Temple and Lehmann bounds for a Coulomb centre inside an attractive shell in the g wave

In the continuum in three dimensions, H = −½∇² + V(r) in atomic units, with V(r) = −1/r − e^(−(r − 3)²). Bound the lowest level E with ℓ = 4, using N-term polynomials in r times r⁵ e^(−0.2r) or in r² times r⁵ e^(−0.0035r²) as reduced radial functions. Errors are relative to the binding energy.

Bounds are rounded outwards (lower ones down, upper ones up), and Temple's parameter ρ is rounded down. Errors and the gap come from the printed numbers.

Temple's bound, E ≥ ⟨H⟩ − σ²/(ρ − ⟨H⟩) with σ² = ⟨H²⟩ − ⟨H⟩², follows from (H − E)(H − ρ) ≥ 0. It needs a ρ above ⟨H⟩ and no higher than the rest of this sector's spectrum. A validated node count allows ρ = −0.0139. For reference, node counting gives −0.02000369 < E < −0.02000368. The tables give the N-term Ritz upper bound, that state's variance and Temple bound, and Lehmann's lower bound. Brackets give errors from the middle of the node count's interval.

For u = r⁵ e^(−0.2r), Hu/u = −0.02 − e^(−(r − 3)²). ⟨e^(−(r − 3)²)⟩ ≈ 1.39409×10⁻⁶, so ⟨H⟩ ≈ −0.020001394. The square is 0.0004 + 0.04e^(−(r − 3)²) + e^(−2(r − 3)²), so ⟨H²⟩ ≈ 0.0004000000 + 0.0000000558 + 0.0000005582 ≈ 0.0004006140 and σ² ≈ 5.582×10⁻⁷. Temple subtracts (5.582×10⁻⁷)/0.006101 ≈ 0.00009149.
With u normalized and ru added, the matrices of 1, H and H² are S ≈ [[1, 27.5], [27.5, 825]], H ≈ [[−0.0200014, −0.550006], [−0.550006, −16]] and G ≈ [[0.000400614, 0.0110037], [0.0110037, 0.314464]]. From the unrounded entries, Ritz's equation is λ² + 0.032739815λ + 0.00025478615 ≈ 0. Lehmann's bound, the best Temple bound in the span, is the root below ρ of det(G − ρH − λ(H − ρS)), here λ² + 0.019454610λ − 0.000012526515 ≈ 0.
N | Ritz | its σ² | its Temple bound | Lehmann
1 | −0.0200013 (0.012%) | 5.58×10⁻⁷ | −0.020093 (0.45%) | −0.020093 (0.45%)
2 | −0.0200013 (0.012%) | 5.60×10⁻⁷ | −0.020094 (0.45%) | −0.020079 (0.38%)
3 | −0.0200013 (0.012%) | 5.62×10⁻⁷ | −0.020094 (0.45%) | −0.020065 (0.31%)
4 | −0.0200014 (0.011%) | 5.66×10⁻⁷ | −0.020095 (0.46%) | −0.020022 (0.092%)
6 | −0.0200014 (0.011%) | 5.79×10⁻⁷ | −0.020097 (0.47%) | −0.0200093 (0.028%)
8 | −0.0200014 (0.011%) | 6.03×10⁻⁷ | −0.020101 (0.49%) | −0.0200093 (0.028%)
At N = 8 (1.8 s), the Ritz state's innermost 1% of probability carries over 99% of σ², and its outermost 1% carries under 1%.

For u = r⁵ e^(−0.0035r²), Hu/u = −1/r + 0.0385 − 0.0000245r² − e^(−(r − 3)²). ⟨1/r⟩ = 64√70/(7875√π) ≈ 0.0383622, ⟨r²⟩ = 5500/7 ≈ 785.714 and ⟨e^(−(r − 3)²)⟩ ≈ 2.98859×10⁻⁸, so ⟨H⟩ ≈ −0.0191122. The square is 1/r² − 0.077/r + 0.00148225 + 0.000049r − 0.0000018865r² + 0.00000000060025r⁴ + 2e^(−(r − 3)²)/r − 0.077e^(−(r − 3)²) + 0.000049r²e^(−(r − 3)²) + e^(−2(r − 3)²), so ⟨H²⟩ ≈ 0.0015555556 − 0.0029538893 + 0.0014822500 + 0.0013426770 − 0.0014822500 + 0.0004379375 + 0.0000000146 − 0.0000000023 + 3×10⁻¹¹ + 0.0000000101 ≈ 0.000382303 and σ² ≈ 0.00001703. Temple subtracts 0.00001703/0.005212 ≈ 0.003267.
Adding r²u gives S ≈ [[1, 785.714], [785.714, 729592]], H ≈ [[−0.0191122, −15.0266], [−15.0266, −12978.1]] and G ≈ [[0.000382303, 0.298277], [0.298277, 249.789]]. From the unrounded entries, Ritz's equation is λ² + 0.0294808λ + 0.000198167 ≈ 0. Lehmann's is λ² + 0.0200729λ − 0.0000486707 ≈ 0.
N | Ritz | its σ² | its Temple bound | Lehmann
1 | −0.01911 (4.5%) | 0.0000170 | −0.0224 (12%) | −0.0224 (12%)
2 | −0.01911 (4.5%) | 0.0000170 | −0.0224 (12%) | −0.0223 (11%)
3 | −0.01978 (1.1%) | 8.24×10⁻⁶ | −0.0212 (6.0%) | −0.02073 (3.6%)
4 | −0.01979 (1.1%) | 8.04×10⁻⁶ | −0.0212 (6.0%) | −0.02072 (3.6%)
6 | −0.019932 (0.36%) | 4.52×10⁻⁶ | −0.02069 (3.4%) | −0.02034 (1.7%)
8 | −0.019972 (0.16%) | 2.79×10⁻⁶ | −0.02044 (2.2%) | −0.02017 (0.83%)
At N = 8 (1.9 s), the Ritz state's innermost 1% of probability carries 65% of σ², and its outermost 1% carries 4%.

With ρ = −0.0139, the tables give at best −0.0200093 ≤ E ≤ −0.0200014, a gap of 0.039%.